CH₃ torsion in 2,3-difluorotoluene: the A–E splitting

The CH₃ group of 2,3-difluorotoluene (SMILES Cc1cccc(F)c1F) turns about its C–C bond. In cm⁻¹, on 2π-periodic functions,

H = −5.36 d²/dφ² + V, V = 224(1 − cos 3φ)/2 − 7(1 − cos 6φ)/2.

V was fitted to MP2/def2-TZVP energies along a relaxed scan, and F = 5.36 comes from the reduced moment of inertia; the rounded numbers define H.

H mixes the waves exp(imφ) only within a class of m modulo 3. Let E_A and E_E be the lowest levels for m ≡ 0 and m ≡ 1, and bound δ = E_E − E_A. All claims are about this model, not about experiment.

Bounds, including derived ones, are rounded outwards (lower ones down, upper ones up). Widths, ratios and the difference of two Ritz values come from the printed numbers.

With c = cos 3φ, V = 105 − 112c + 7c² ≥ 0. The positive function exp(bc) has local energy Hψ/ψ = V + 48.24(bc − b²(1 − c²)). At b = 0.9 that is 65.9256 − 68.584c + 46.0744c², least at c = 0.744, so by Barta's inequality both levels are at least 40.40.

In plane waves the diagonal is 5.36m² + 108.5, and m is coupled to m ± 3 by −56 and to m ± 6 by 1.75. For E_E keep the 3 waves m = −2, 1, 4, whose diagonal entries are 129.94, 113.86, 194.26. The lowest eigenvector of this block is about (0.554, 0.777, 0.300), and gives E_E ≤ 52.4.

Since V ≥ 0 and E_E ≤ 52.4, on the omitted waves H − E_E is at least the diagonal matrix 5.36m² − 52.4, which is 81.6 at m = −5, 210.24 at m = 7, 290.64 at m = −8 and 483.6 at m = 10, and larger beyond. Eliminating them (a Schur complement) therefore takes at most Σₘ H_am H_mb/(5.36m² − 52.4) from the block, as a matrix in a and b. The corners lose 56²/81.6 + 1.75²/290.64 = 38.442 at m = −2 and 56²/210.24 + 1.75²/483.6 = 14.923 at m = 4; the off-diagonal entries beside them lose −1.20 and −0.466, and the diagonal loses 0.0521 at m = 1. With 37.6 subtracted from its diagonal, the lowered block has the positive pivots 53.90, 20.49, 0.68. So E_E ≥ 37.6.

Keeping more waves of least |m| in each class gives:

waves | E_A | E_E | δ | width/final δ | time
1 | ≤ 108.5 | ≤ 113.9 | no bound | – | 1 ms
3 | [42.99, 50.45] | [37.6, 52.4] | [−13, 10] | 180 | 8 ms
5 | [46.354, 46.453] | [46.43, 46.68] | [−0.03, 0.33] | 2.9 | 20 ms
7 | [46.37642, 46.37674] | [46.5014, 46.5028] | [0.1246, 0.1264] | 0.014 | 30 ms
9 | [46.3764621, 46.3764623] | [46.5016244, 46.5016256] | [0.1251621, 0.1251635] | 1.1×10⁻⁵ | 40 ms

With 1 wave the omitted floor, 48.24 at |m| = 3, is not above the rounded upper bound 108.5, so E_A has no Schur bound. Barta's bound misses E_A by 6.0, or 48 times δ, and the Schur bound overtakes it with 3 waves. The two levels' brackets separate with 7 waves. The difference of two Ritz values is no bound: with 3 waves it is 2.0. For 2,3-difluorotoluene the splitting is 3.7522 to 3.7524 GHz, 0.0234 of the free rotor's value 5.36 cm⁻¹.

Changing one thing at a time:

change | waves | E_A | δ | lower end/0.1251621
CD₃ (F = 2.72) | 11 | [33.602, 33.603] | [0.003595, 0.003596] | 0.0287
CT₃ (F = 1.84) | 13 | [27.808, 27.809] | [0.0002554, 0.0002555] | 0.00204
cos 6φ term dropped | 11 | [48.664, 48.665] | [0.117231, 0.117232] | 0.937
coefficient 224 lowered to 190 | 9 | [42.065, 42.066] | [0.2154, 0.2155] | 1.72
coefficient 224 raised to 260 | 11 | [50.559, 50.560] | [0.07263, 0.07264] | 0.580

Without the term in cos 6φ H is Mathieu's operator with q = 224/48.24 ≈ 4.64345. The deep-well formula 289.44·√(2/π)·q^(3/4)·exp(−4√q) gives 0.1319, which is 1.13 times the certified 0.117231.

Gaps and ratios use the printed bounds unless stated. Intermediate decimals and uncertified values are each rounded from full precision. The final splitting is the row with 9 waves.